Local energies for Rydberg atoms with blockade on a star with five arms

The bonds ⟨ij⟩ are 1–2, 1–3, 1–4, 1–5, 1–6. Each atom is 0 or 1 (excited, at energy δ), and bonded atoms are never both excited. Each allowed flip has amplitude −g. Enclose the lowest eigenvalue E₀ for
  (a) g = 1 on site 1 and 3 elsewhere; δ = 4 on site 1 and −4 elsewhere
  (b) g = 2 on site 1 and 1 elsewhere; δ = −2 on site 1 and 2 elsewhere
  (c) g = 2; δ = −3

Bounds are rounded outwards (lower ones down, upper ones up). Percentages come from the rounded numbers as printed.

(a) No off-diagonal element is positive, so by Perron–Frobenius some ground state is nonnegative and has every symmetry. Up to the site permutations (2 3 4 5 6) and (2 3), the amplitudes (with their weights) are ψ₁ on 000000 (1), ψ₂ on 100000 (1), ψ₃ on 010000 (5), ψ₄ on 011000 (10), ψ₅ on 011100 (10), ψ₆ on 011110 (5), ψ₇ on 011111 (1). The weight w counts the configurations that share an amplitude. H is symmetric for the squared norm Σ wψ², and ⟨H⟩ = Σ wψ(Hψ)/Σ wψ². On the amplitudes, H acts as
  (Hψ)₁ = −ψ₂ − 15ψ₃
  (Hψ)₂ = −ψ₁ + 4ψ₂
  (Hψ)₃ = −3ψ₁ − 4ψ₃ − 12ψ₄
  (Hψ)₄ = −6ψ₃ − 8ψ₄ − 9ψ₅
  (Hψ)₅ = −9ψ₄ − 12ψ₅ − 6ψ₆
  (Hψ)₆ = −12ψ₅ − 16ψ₆ − 3ψ₇
  (Hψ)₇ = −15ψ₆ − 20ψ₇
The row sums are −16, 3, −19, −23, −27, −31, −35, so E₀ ≥ −35 (Gershgorin).

For any positive ψ, the lowest level is a weighted average of the entry-by-entry ratios Hψ/ψ, as the overlap of ψ with that nonnegative ground state shows. So the least ratio is a lower bound (Barta), while ⟨H⟩ is an upper bound. ψ = (2, 1, 2, 2, 2, 3, 5) gives Hψ = (−31, 2, −38, −46, −60, −87, −145), with ratios −15.5, 2, −19, −23, −30, −29, −29. The least gives E₀ ≥ −30, and ⟨H⟩ = (−62 + 2 − 380 − 920 − 1200 − 1305 − 725)/(4 + 1 + 20 + 40 + 40 + 45 + 25) = −918/35 ≤ −26.2285.

ψ = (2, 1, 2, 3, 5, 9, 17) gives Hψ = (−31, 2, −50, −81, −141, −255, −475), with ratios of about −15.5, 2, −25, −27, −28.2, −28.33, −27.94. The least gives E₀ ≥ −85/3 ≥ −28.3334, and ⟨H⟩ = (−62 + 2 − 500 − 2430 − 7050 − 11475 − 8075)/(4 + 1 + 20 + 90 + 250 + 405 + 289) ≤ −27.9414.

ψ = (4, 1, 6, 11, 20, 37, 69) gives Hψ = (−91, 0, −168, −304, −561, −1039, −1935), with ratios of about −22.75, 0, −28, −27.64, −28.05, −28.08, −28.04. The least gives E₀ ≥ −1039/37 ≥ −28.0811, and ⟨H⟩ = (−364 − 5040 − 33440 − 112200 − 192215 − 133515)/(16 + 1 + 180 + 1210 + 4000 + 6845 + 4761) ≤ −28.0240.

Hence −28.0811 ≤ E₀ ≤ −28.0240, a gap of 0.71% of the trial energy's depth below the best unsymmetrized configuration (at −20). Numerically (uncertified) E₀ ≈ −28.0278, so the lower bound has 93% of the slack.

(b) Now
  (Hψ)₁ = −2ψ₂ − 5ψ₃
  (Hψ)₂ = −2ψ₁ − 2ψ₂
  (Hψ)₃ = −ψ₁ + 2ψ₃ − 4ψ₄
  (Hψ)₄ = −2ψ₃ + 4ψ₄ − 3ψ₅
  (Hψ)₅ = −3ψ₄ + 6ψ₅ − 2ψ₆
  (Hψ)₆ = −4ψ₅ + 8ψ₆ − ψ₇
  (Hψ)₇ = −5ψ₆ + 10ψ₇
The row sums are −7, −4, −3, −1, 1, 3, 5, so E₀ ≥ −7.

ψ = (5, 5, 2, 1, 1, 1, 1) gives Hψ = (−20, −20, −5, −3, 1, 3, 5), with ratios −4, −4, −2.5, −3, 1, 3, 5. The least gives E₀ ≥ −4, and ⟨H⟩ = (−100 − 100 − 50 − 30 + 10 + 15 + 5)/(25 + 25 + 20 + 10 + 10 + 5 + 1) = −125/48 ≤ −2.6041.

ψ = (7, 8, 2, 1, 1, 1, 1) gives Hψ = (−26, −30, −7, −3, 1, 3, 5), with ratios of about −3.71, −3.75, −3.5, −3, 1, 3, 5. The least gives E₀ ≥ −15/4 = −3.75, and ⟨H⟩ = (−182 − 240 − 70 − 30 + 10 + 15 + 5)/(49 + 64 + 20 + 10 + 10 + 5 + 1) = −164/53 ≤ −3.0943.

ψ = (69, 85, 16, 5, 2, 1, 1) gives Hψ = (−250, −308, −57, −18, −5, −1, 5), with ratios of about −3.62, −3.62, −3.56, −3.6, −2.5, −1, 5. The least gives E₀ ≥ −308/85 ≥ −3.6236, and ⟨H⟩ = (−17250 − 26180 − 4560 − 900 − 100 − 5 + 5)/(4761 + 7225 + 1280 + 250 + 40 + 5 + 1) ≤ −3.6122.

Hence −3.6236 ≤ E₀ ≤ −3.6122, a gap of 0.71% of the trial energy's depth below the best unsymmetrized configuration (at −2). Numerically E₀ ≈ −3.6140, so the lower bound has 84% of the slack.

(c) Now
  (Hψ)₁ = −2ψ₂ − 10ψ₃
  (Hψ)₂ = −2ψ₁ − 3ψ₂
  (Hψ)₃ = −2ψ₁ − 3ψ₃ − 8ψ₄
  (Hψ)₄ = −4ψ₃ − 6ψ₄ − 6ψ₅
  (Hψ)₅ = −6ψ₄ − 9ψ₅ − 4ψ₆
  (Hψ)₆ = −8ψ₅ − 12ψ₆ − 2ψ₇
  (Hψ)₇ = −10ψ₆ − 15ψ₇
The row sums are −12, −5, −13, −16, −19, −22, −25, so E₀ ≥ −25.

ψ = (1, 1, 1, 2, 2, 3, 5) gives Hψ = (−12, −5, −21, −28, −42, −62, −105), with ratios of about −12, −5, −21, −14, −21, −20.67, −21. The least gives E₀ ≥ −21, and ⟨H⟩ = (−12 − 5 − 105 − 560 − 840 − 930 − 525)/(1 + 1 + 5 + 40 + 40 + 45 + 25) = −2977/157 ≤ −18.9617.

ψ = (2, 1, 2, 3, 5, 9, 17) gives Hψ = (−22, −7, −34, −56, −99, −182, −345), with ratios of about −11, −7, −17, −18.67, −19.8, −20.22, −20.29. The least gives E₀ ≥ −345/17 ≥ −20.2942, and ⟨H⟩ = (−44 − 7 − 340 − 1680 − 4950 − 8190 − 5865)/(4 + 1 + 20 + 90 + 250 + 405 + 289) ≤ −19.9017.

ψ = (4, 1, 7, 12, 23, 45, 89) gives Hψ = (−72, −11, −125, −238, −459, −902, −1785), with ratios of about −18, −11, −17.86, −19.83, −19.96, −20.04, −20.06. The least gives E₀ ≥ −1785/89 ≥ −20.0562, and ⟨H⟩ = (−288 − 11 − 4375 − 28560 − 105570 − 202950 − 158865)/(16 + 1 + 245 + 1440 + 5290 + 10125 + 7921) ≤ −19.9943.

Hence −20.0562 ≤ E₀ ≤ −19.9943, a gap of 1.2% of the trial energy's depth below the best unsymmetrized configuration (at −15). Numerically E₀ ≈ −20.0001, so the lower bound has 91% of the slack.